Glauber dynamics of the hard-core gas on the square lattice

Every site of the square lattice (each site has 4 neighbours) has a particle (●) or none (○). A configuration's weight has a factor 0 per bond with both ends occupied. At rate 1 each site is redrawn given the rest. Bound the generator's least nonzero decay rate Δ, for all large periodic systems whose sides are multiples of 6 cells.

All bounds and ranges are rounded outwards (lower limits down, upper ones up).

Dobrushin's bound. A one-site difference between two coupled copies heals at rate 1. It spreads to a neighbour no faster than its influence, the total variation by which it changes that neighbour's law. So Δ ≥ 1 − Σ influence. Throughout, outside neighbours are treated as independent, even if shared or adjacent, which only adds cases. A site's law, as one neighbour (the partner) changes, with one row for each value of its odds:
other neighbours | odds ●:○ without the partner | P(●) if the partner is ●, ○ | influence
●●● | 0:1 | 0, 0 | 0
○○○ | 1:1 | 0, 1/2 | 1/2
Here 1 − (4·1/2) is −1, so it fails.

Pairs. Minus the generator is a sum H of projectors hₓ = 1 − (conditional average over site x), which commute unless adjacent, so H² ≥ H + Σ{h,h′} over bonds. Also {h,h′} ≥ −c(h + h′), with c the two sites' maximal correlation given the rest. The largest distinct values:
their odds without each other | joint weights | c²
1:1, 1:1 | [[0,1], [1,1]] | 1²/(1·2·1·2) = 1/4
So the largest c equals the largest influence, and this gains nothing on Dobrushin.

Clusters. A semidefinite program shares the products in H² among the bonds and the connected sets of k sites, so that each set's Σb{h,h′} + Σah is ≥ 0 for every boundary. Then Δ ≥ 1 − Σa, summed over the sets that contain a site.
k | shapes | boundary cases | Δ ≥ (each a constant) | Δ ≥ (each a depends on the neighbours) | unknowns in the latter | seconds
2 | 1 | 2 | fails (≈ −1.0) | fails (≈ −1.0) | 1 | 0.01
3 | 1 | 7 | fails (≈ −0.49) | fails (≈ −0.49) | 5 | 0.02
4 | 3 | 23 | fails (≈ −0.23) | fails (≈ −0.23) | 14 | 0.04
5 | 4 | 72 | fails (≈ −0.10) | fails (≈ −0.10) | 36 | 0.2

Upper bound. Δ ≤ ⟨H²⟩/⟨H⟩ for any test function. Take Σεₓuₓ, with u = 1, 0 on ●, ○ and ε alternating in sign. With dₓ = hₓuₓ, the ratio is 1 + 2Σ_bonds Re(ε*ε′)⟨dd′⟩/Σ_sites |ε|²⟨d²⟩. Each average lies between its extremes over all boundary conditions of a surrounding patch:
patch | ⟨d²⟩ | ⟨dd′⟩ | Δ ≤
8 sites (0.01 s) | 0.029 to 0.251 | 0.0048 to 0.0834 | 0.924
10 sites (0.01 s) | 0.029 to 0.236 | 0.0048 to 0.0834 | 0.919
14 sites (0.02 s) | 0.029 to 0.186 | 0.0048 to 0.0577 | 0.897
20 sites (0.5 s) | 0.045 to 0.186 | 0.0054 to 0.0309 | 0.884
Per cell, the last is 1 + (−4·0.0054)/(0.186). So Δ ≤ 0.884, and none of these lower bounds is positive.